An SU(N) antiferromagnet on a graph of six sites and twelve bonds

Each site has one of N colours A, B, …, and Pᵢⱼ swaps two sites. Enclose the lowest eigenvalue E₀ of
  (a) H = P₁₂ + 4P₁₃ + 2P₂₃ + 4P₂₄ + 4P₂₅ + 4P₂₆ + P₃₄ + P₃₅ + P₃₆ + P₄₅ + P₄₆ + P₅₆, with N = 3
  (b) H = P₁₂ + P₁₃ + 2P₂₃ + 2P₂₄ + 2P₂₅ + 2P₂₆ + 2P₃₄ + 2P₃₅ + 2P₃₆ + P₄₅ + P₄₆ + P₅₆, with N = 3
  (c) H = P₁₂ + P₁₃ + P₂₃ + P₂₄ + 2P₂₅ + P₂₆ + P₃₄ + 2P₃₅ + P₃₆ + 2P₄₅ + 2P₄₆ + P₅₆, with N = 4
  (d) H = P₁₂ + P₁₃ + 4P₂₃ + P₂₄ + 4P₂₅ + 4P₂₆ + 4P₃₄ + P₃₅ + 4P₃₆ + P₄₅ + P₄₆ + P₅₆, with N = 3

Bounds are rounded outwards (lower ones down, upper ones up). Percentages come from the rounded numbers as printed.

(a) Each swap is ±1, so E₀ ≥ −25. A group of sites is classified by Young diagrams of at most N rows, written by their row lengths. The sum of the swaps of a new site with the group equals the content of the new box, its column minus its row (Jucys and Murphy). Too few colours forbid the lowest contents. All the swaps within a group add up to the sum of its contents. Split H into the left sides of
  2(P₂₄ + P₂₅ + P₂₆) ≥ −4: site 2's box has content at least 1 − N = −2
  P₁₂ + P₂₃ + P₂₄ + P₂₅ + P₂₆ ≥ −2: site 2's box has content at least −2
  P₂₃ + P₂₄ + P₂₅ + P₂₆ + P₃₄ + P₃₅ + P₃₆ + P₄₅ + P₄₆ + P₅₆ ≥ −2: the narrowest diagram has contents 0, −1, −2, 1, 0
  4P₁₃ ≥ −4
The shared terms add up: 2 + 1 + 1 = 4 for P₂₄, P₂₅, P₂₆; 1 + 1 = 2 for P₂₃. So E₀ ≥ −12.

For an upper bound, take the antisymmetric states of colours ABC on sites 1, 3 and 4; ABC on sites 2, 5 and 6. A swap is −1 within a group, and between groups its mean is the chance that the two colours agree. So ⟨H⟩ = 1/3 + 4·(−1) + 2·(1/3) + 4·(1/3) + 4·(−1) + 4·(−1) − 1 + 1/3 + 1/3 + 1/3 + 1/3 − 1 = −31/3 ≤ −10.3333.

Hence −12 ≤ E₀ ≤ −10.3333, a gap of 8.9% of the trial energy's depth below the spectrum's mean (at 25/3). Numerically (uncertified) E₀ ≈ −11.0000, so the lower bound has 60% of the slack.

(b) Each swap is ±1, so E₀ ≥ −19. The swaps of two new sites with a group add up to their two contents minus their own swap, which must be 1 if their boxes share a row and −1 if they share a column. Split H into the left sides of
  (1/2)(P₁₂ + P₂₄ + P₂₅ + P₂₆ + P₁₃ + P₃₄ + P₃₅ + P₃₆) ≥ −2: adding 2 and 3 to {1, 4, 5, 6} gives at least 0 − 1 + 1 from (2, 1, 1), −2 − 1 − 1 from (2, 2), 0 − 2 − 1 from (3, 1), −1 + 0 − 1 from (4)
  (1/2)(P₁₂ + P₂₃ + P₂₄ + P₂₅ + P₂₆) ≥ −1: site 2's box has content at least −2
  (1/2)(P₁₃ + P₂₃ + P₃₄ + P₃₅ + P₃₆) ≥ −1: site 3's box has content at least −2
  P₂₃ + P₂₄ + P₂₅ + P₂₆ + P₃₄ + P₃₅ + P₃₆ + P₄₅ + P₄₆ + P₅₆ ≥ −2: the narrowest diagram has contents 0, −1, −2, 1, 0
Here 1/2 + 1/2 = 1 for P₁₂, P₁₃; 1/2 + 1/2 + 1 = 2 for P₂₄, P₂₅, P₂₆, P₃₄, P₃₅, P₃₆, P₂₃. So E₀ ≥ −6.

For an upper bound, take the antisymmetric states of colours ABC on sites 1, 2 and 5; ABC on sites 3, 4 and 6. So ⟨H⟩ = −1 + 1/3 + 2·(1/3) + 2·(1/3) + 2·(−1) + 2·(1/3) + 2·(−1) + 2·(1/3) + 2·(−1) + 1/3 − 1 + 1/3 = −13/3 ≤ −4.3333.

Hence −6 ≤ E₀ ≤ −4.3333, a gap of 16% of the trial energy's depth below the spectrum's mean (at 19/3). Numerically E₀ ≈ −5.0000, so the lower bound has 60% of the slack.

(c) Each swap is ±1, so E₀ ≥ −16. Split H into the left sides of
  P₁₂ + P₁₃ + P₂₅ + P₃₅ ≥ −4: adding 1 and 5 to {2, 3} gives at least −2 − 3 + 1 from (1, 1), −1 + 0 − 1 from (2)
  P₂₃ + P₂₄ + P₂₅ + P₂₆ + P₃₄ + P₃₅ + P₃₆ + P₄₅ + P₄₆ + P₅₆ ≥ −5: the narrowest diagram has contents 0, −1, −2, −3, 1
  P₄₅ + P₄₆ ≥ −2
Here 1 + 1 = 2 for P₄₅, P₄₆, P₂₅, P₃₅. So E₀ ≥ −11.

For an upper bound, take the antisymmetric states of colours AB on sites 1 and 2; ABCD on sites 3, 4, 5 and 6. So ⟨H⟩ = −1 + 1/4 + 1/4 + 1/4 + 2·(1/4) + 1/4 − 1 + 2·(−1) − 1 + 2·(−1) + 2·(−1) − 1 = −17/2 = −8.5.

Hence −11 ≤ E₀ ≤ −8.5, a gap of 20% of the trial energy's depth below the spectrum's mean (at 4). Numerically E₀ ≈ −9.0000, so the lower bound has 80% of the slack.

(d) Each swap is ±1, so E₀ ≥ −27. Split H into the left sides of
  (1/2)(P₂₄ + P₂₆ + P₃₄ + P₃₆) ≥ −1: adding 2 and 3 to {4, 6} gives at least 1 − 2 − 1 from (1, 1), −1 + 0 − 1 from (2)
  P₁₂ + P₂₅ + P₂₆ ≥ −2: site 2's box has content at least −2
  P₂₃ + P₂₅ + P₂₆ ≥ −2: site 2's box has content at least −2
  (1/2)(P₂₃ + P₂₅ + P₂₆ + P₃₄ + P₄₅ + P₄₆) ≥ −3/2: adding 2 and 4 to {3, 5, 6} gives at least 1 + 2 − 1 from (1, 1, 1), 0 − 2 − 1 from (2, 1), −1 + 0 − 1 from (3)
  P₁₃ + P₃₄ + P₃₆ ≥ −2: site 3's box has content at least −2
  (3/2)(P₂₃ + P₃₄ + P₃₆) ≥ −3: site 3's box has content at least −2
  (1/2)(P₂₃ + P₂₄ + P₂₅ + P₂₆ + P₃₄ + P₃₅ + P₃₆ + P₄₅ + P₄₆ + P₅₆) ≥ −1: the narrowest diagram has contents 0, −1, −2, 1, 0
  (1/2)(P₂₃ + P₂₅ + P₂₆ + P₃₅ + P₃₆ + P₅₆) ≥ −1: the narrowest diagram has contents 0, −1, −2, 1
  (1/2)P₂₅ ≥ −1/2
Here 1/2 + 1 + 1 + 1/2 + 1/2 + 1/2 = 4 for P₂₅, P₂₆; 1/2 + 1/2 = 1 for P₂₄, P₄₅, P₄₆, P₃₅, P₅₆; 1/2 + 1/2 + 1 + 3/2 + 1/2 = 4 for P₃₄; 1/2 + 1 + 3/2 + 1/2 + 1/2 = 4 for P₃₆; 1 + 1/2 + 3/2 + 1/2 + 1/2 = 4 for P₂₃. So E₀ ≥ −14.

For an upper bound, take the antisymmetric states of colours ABC on sites 1, 2 and 5; ABC on sites 3, 4 and 6. So ⟨H⟩ = −1 + 1/3 + 4·(1/3) + 1/3 + 4·(−1) + 4·(1/3) + 4·(−1) + 1/3 + 4·(−1) + 1/3 − 1 + 1/3 = −29/3 ≤ −9.6666.

Hence −14 ≤ E₀ ≤ −9.6666, a gap of 23% of the trial energy's depth below the spectrum's mean (at 9). Numerically E₀ ≈ −11.8160, so the lower bound has 50% of the slack.